Bound states of a network with four attractive vertices and two leads

The wires are CF, DG, EH of length 1; AF, CD, DE, HJ of length 2; AB, BC, BJ, EG, GI of length 3. Half-infinite leads start at A and F. A continuous ψ has the energy ∫ψ′² + Σαψ(vertex)², with α = −1 at C and F; α = −1/2 at G and H; α = 0 at A, D and I; α = 1 at E; α = 2 at J; α = 3 at B. Count the levels λ = −κ² below the continuum, and bound them.

Bounds on λ and κ are rounded outwards (lower ones down, upper ones up), and for the supersolution κ coth κℓ is rounded down and κ/sinh κℓ up. Percentages and factors come from the printed bounds, and are rounded up.

For given vertex values, named after the vertices, the least energy is approached with ψ linear on the wires and nearly constant on the leads:

5A²/6 + 4B² + 5C²/6 + 2D² + 17E²/6 + F²/2 + 7G²/6 + H² + I²/3 + 17J²/6 − 2AB/3 − AF − 2BC/3 − 2BJ/3 − CD − 2CF − DE − 2DG − 2EG/3 − 2EH − 2GI/3 − HJ
= (1/3)(I − G)² + (5/6)(A − 2B/5 − 3F/5)² + (1/5)(F − B − 5C)² + (11/3)(B − 4C/11 − J/11)² − (307/66)(C + 33D/307 + 8J/307)² + (5/6)(G − 6D/5 − 2E/5)² + (2621/3070)(D − 2763E/2621 + 40J/2621)² + (4590/2621)(E − 2621H/4590 + 2J/255)² + (1969/4590)(H − 2259J/1969)² + (4413/1969)J².

With one negative square, there is exactly one negative level.

Cutting every wire at its midpoint lowers all levels, and forcing ψ = 0 at a vertex's neighbours raises the lowest. Either way, each attractive vertex is left at the centre of a star, whose κ solves one equation.

vertex | cut star | pinned star
C | κ[tanh(κ/2) + tanh(κ) + tanh(3κ/2)] = 1, κ ≤ 0.627 | unbound: Σ1/ℓ = 11/6 ≥ 1
F | κ[1 + tanh(κ/2) + tanh(κ)] = 1, κ ≤ 0.562 | unbound: Σ1/ℓ = 3/2 ≥ 1
G | κ[tanh(κ/2) + 2 tanh(3κ/2)] = 1/2, κ ≤ 0.397 | unbound: Σ1/ℓ = 5/3 ≥ 1/2
H | κ[tanh(κ/2) + tanh(κ)] = 1/2, κ ≤ 0.602 | unbound: Σ1/ℓ = 3/2 ≥ 1/2

So λ₁ ≥ −0.394. No pinned star binds, though the network does.

For given vertex values, the least energy plus κ²∫ψ² is a quadratic form. Its matrix Q has the diagonal α + κ×(leads) + Σκ coth κℓ and the off-diagonals −κ/sinh κℓ. At κ = 0.42, (κ coth κℓ, κ/sinh κℓ) is (1.058, 0.972) for ℓ = 1; (0.612, 0.446) for ℓ = 2; (0.493, 0.260) for ℓ = 3. Rounded down and applied to (31, 8, 99, 32, 10, 101, 25, 10, 14, 3), Q gives

A: 1.525×31 − 0.260×8 − 0.446×101 = 0.149
B: 4.479×8 − 0.260×(31 + 99 + 3) = 1.252
C: 1.163×99 − 0.260×8 − 0.446×32 − 0.972×101 = 0.613
D: 2.282×32 − 0.446×(99 + 10) − 0.972×25 = 0.11
E: 3.163×10 − 0.446×32 − 0.260×25 − 0.972×10 = 1.138
F: 1.090×101 − 0.446×31 − 0.972×99 = 0.036
G: 1.544×25 − 0.972×32 − 0.260×(10 + 14) = 1.256
H: 1.170×10 − 0.972×10 − 0.446×3 = 0.642
I: 0.493×14 − 0.260×25 = 0.402
J: 3.105×3 − 0.260×8 − 0.446×10 = 2.775

Such a positive vector with no negative row (a supersolution) makes Q positive semidefinite, so λ₁ ≥ −0.1764. In general Q has one negative pivot for each level below −κ². Take the pivots from A to J.

At κ = 0.416 they are 1.52, 4.43, 1.14, 2.10, 3.06, 0.045, 0.233, 0.565, 0.056, 0.126, and at 0.415 the negative one is I's −0.50, so −0.17306 ≤ λ₁ ≤ −0.17222.

Against that upper bound, κ² of the deepest cut star overstates the binding energy by at most a factor of 2.3, and the supersolution, with κ set just above the numerical ground state's, overstates it by at most 2.5%.

With R the inverse of the zero-energy form's matrix, changing one α by −1/Rᵥᵥ makes that form singular, and a level passes through zero.

vertex | α | Rᵥᵥ | the count becomes
A | 0 | 1.212 | 2 for α < about −0.825
B | 3 | 0.2497 | 2 for α < about −1.00
C | −1 | −0.1801 | 0 for α ≥ about 4.55
D | 0 | 2.849 | 2 for α < about −0.351
E | 1 | 1.518 | 2 for α < about 0.341
F | −1 | 0.05286 | 2 for α < about −19.9
G | −1/2 | 7.078 | 2 for α < about −0.641
H | −1/2 | 2.918 | 2 for α < about −0.843
I | 0 | 10.08 | 2 for α < about −0.0992
J | 2 | 0.4462 | 2 for α < about −0.241